Frustrating spins 1/2 on an 11-site fragment of the face-centred cubic lattice

All 11 sites have spin s = 1/2. H = Σ J Sᵢ·Sⱼ over 18 bonds:
J = 2 on 3–6, 6–9
J = 1 on 1–2, 1–3, 2–5, 3–5, 4–6, 4–7, 5–8, 6–8, 7–9, 7–10, 9–11, 10–11
J = x on 3–4, 5–6, 6–7, 8–9
As x rises from 0, bound the first point x* at which the ground state's total spin changes.

Bounds are rounded outwards (lower ones down, upper ones up), and the intercepts and slopes of the states' lines are rounded up.

Write H = A + xB. For x ≤ 0, Lieb–Mattis applies to the sublattices {1,5,6,7,11} and {2,3,4,8,9,10}, of spins 5×1/2 = 5/2 and 6×1/2 = 3, so S = 1/2. Let E be the lowest energy with S = 1/2, and F that of the other 5 sectors. Certified diagonalization (<0.1 s) gives, at x = 0:
S | multiplets | energy ≥ | slope ⟨B⟩ ≤
1/2 | 132 | −6.401 | 0.727
3/2 | 165 | −5.548 | 0.735
5/2 | 110 | −4.339 | 0.695
7/2 | 44 | −2.450 | 0.694
The 2 sectors left out have energy ≥ −0.191.

Split B into solvable pieces, with S(…) summing spins:
  S₆·S(5,7) ≥ −(1/2)×(1 + 1) = −1
  S₃·S₄ ≥ −(1/2)×(1/2 + 1) = −0.75; likewise S₈·S₉
So B ≥ −1 − 2×0.75 = −2.5. By Weyl, F ≥ −5.548 − 2.5x while E's state at x = 0 gives E ≤ −6.4 + 0.727x, so x* ≥ 0.852/3.227 ≥ 0.264.

E and F are concave, so they lie above their chords and below their states' lines ⟨A⟩ + x⟨B⟩. The spin holds while one of E's lines is under F's chords, and has changed once one of F's lines is under E's chords.
x = 2: E ≥ −7.223 with line −2.867 − 2.177x, and F ≥ −6.254 (S = 3/2) with line −2.336 − 1.958x.
  −6.4 + 0.727x minus F's chord is −0.852 at 0 and 1.308 at 2, so x* ≥ 2×0.852/2.16 ≥ 0.78.
x = 1: E ≥ −5.893 with line −5.973 + 0.082x, and F ≥ −5.069 (S = 3/2) with line −4.96 − 0.108x.
  [0, 1] is safe: at worst, where two of E's lines meet at 0.427/0.645, −5.918 < −5.231.
  [1, 2] is safe: at worst, where two of E's lines meet at 3.106/2.259, −5.860 < −5.514.

So S = 1/2 for every x up to 2, and x* is larger, if it exists. Classical spins start to cant near 0.537. Further diagonalization finds a ground state with S = 1/2 at x = 3, 5 and 10.